Quantum free energy of a double well with a promoting mode at T = 1/2

With ħ and Boltzmann's constant 1, H = (p_x² + p_y²)/2 + V on the whole plane, and V = −2x² + 2y² + (1/4)(x² − (1/4)y)² + (1/8)x⁴. Bound F = −T ln Z, where Z = tr e^(−H/T).

Bounds are rounded outwards (lower ones down, upper ones up), and the gaps between them come from the printed numbers, unless stated otherwise.

Expanded, V = (3/8)x⁴ − (1/8)x²y − 2x² + (129/64)y².

Take a Gaussian state centred at (43/30, 1/15) with covariances [1/5, 0; 0, 4/15] in position and [9/7, 0; 0, 1] in momentum. By Wick, ⟨x⁴⟩ ≈ 6.80608, ⟨x²y⟩ ≈ 0.1503, ⟨x²⟩ ≈ 2.254444 and ⟨y²⟩ ≈ 0.27111, so ⟨H⟩ ≈ 1.14286 + 2.55228 − 0.01879 − 4.50889 + 0.54646 ≈ −0.28608. The covariances' product has eigenvalues (n + ½)² = 9/35, 4/15, and those Bose occupations give the entropy S = Σ[(n + 1)ln(n + 1) − n ln n] ≈ 0.12615. Any state has ⟨H⟩ − TS ≥ F (Gibbs–Bogoliubov), so F ≤ −0.3491.

Oscillator states |n,m⟩ of frequencies 22/9 and 2 about (13/9, 1/9) have ⟨H⟩ ≈ 0.09414n² + 2.413n + 2.008m − 0.3341, whose lowest values are −0.334, 1.674, 2.173, 3.682, 4.181, 4.868. By Peierls's inequality their Boltzmann factors sum to at most Z, so all those with n, m ≤ 17 together give F ≤ −0.3465.

From below, V = (1/10)x² + 2y² − (7/20)y − 147/50 + P with P = (1/4)(x² − (1/4)y − 14/5)² + (1/8)(x² − 14/5)² ≥ 0. Dropping P lowers every level, and leaves a harmonic well with floor −9457/3200 at (0, 7/80) and ω² = 1/5, 4. The floor plus Σ T ln(2 sinh(ω/2T)), about −2.95531 − 0.03923 + 0.99076, gives F ≥ −2.0038.

Golden–Thompson, tr e^(A+B) ≤ tr e^A e^B, puts F above its classical value: Z ≤ (T/2π) ∫e^(−V/T). The first factor is 0.07958, and interval arithmetic puts the integral at most 246.851, so F ≥ −1.4889.

Jensen's inequality for paths about their centroid (Feynman–Hibbs) smears V with variance 1/(12T) = 1/6 into (3/8)x⁴ − (1/8)x²y − (13/8)x² + (129/64)y² − (1/48)y + 13/384. The same formula then bounds Z from below, with an integral of at least 42.78, so F ≤ −0.6125.

Another split, picked for its gap in a larger basis, is V = (11/8)x² + 2y² − (9/16)y − 243/32 + P with P = (1/4)(x² − (1/4)y − 9/2)² + (1/8)(x² − 9/2)². Now keep P, and let Π project on the harmonic well's states of few quanta. The levels of ΠHΠ bound F from above. Replacing P by the smaller PΠ(ΠPΠ)⁻¹ΠP (Bazley–Fox) bounds it from below, and changes only finitely many harmonic levels, so the rest sum exactly. Gaps are relative to the estimated mean energy above V's minimum, Δ ≈ 2.37.
quanta | states | F ≥ | F ≤ | gap/Δ | time
1 | 3 | −2.916 | 0.595 | 148% | <0.01 s
2 | 6 | −1.680 | −0.087 | 67% | <0.01 s
4 | 15 | −0.778 | −0.665 | 4.8% | <0.01 s
6 | 28 | −0.752 | −0.717 | 1.5% | <0.01 s
8 | 45 | −0.7418 | −0.7377 | 0.17% | <0.01 s
12 | 91 | −0.74098 | −0.74079 | 0.0080% | 0.03 s
16 | 153 | −0.740932 | −0.740915 | 0.00072% | 0.06 s
22 | 276 | −0.7409275 | −0.7409272 | 1.3×10⁻⁵% | 0.2 s
With 28 states the first levels lie in [−0.43, −0.39], [−0.35, −0.30], [1.33, 1.40], [1.60, 1.64], [1.65, 1.70], [2.28, 2.40]. With the first split, 45 states would leave an unrounded gap of 15% of Δ. That split's harmonic bound beats the first row's lower bound.

These are the bounds on F over a range of temperatures, with each simple method's parameters chosen anew.
T | harmonic: F ≥ | classical: F ≥ | 276 states | Gaussian: F ≤ | Peierls: F ≤ | Hibbs: F ≤
1 | −2.836 | −1.737 | [−1.337, −1.336] | −0.568 | −0.794 | −1.312
1/2 | −2.004 | −1.489 | [−0.741, −0.740] | −0.349 | −0.346 | −0.612
1/4 | −1.743 | −1.732 | [−0.552, −0.551] | −0.336 | −0.336 | −0.039
1/8 | −1.660 | −2.032 | [−0.469, −0.468] | −0.336 | −0.337 | 0.889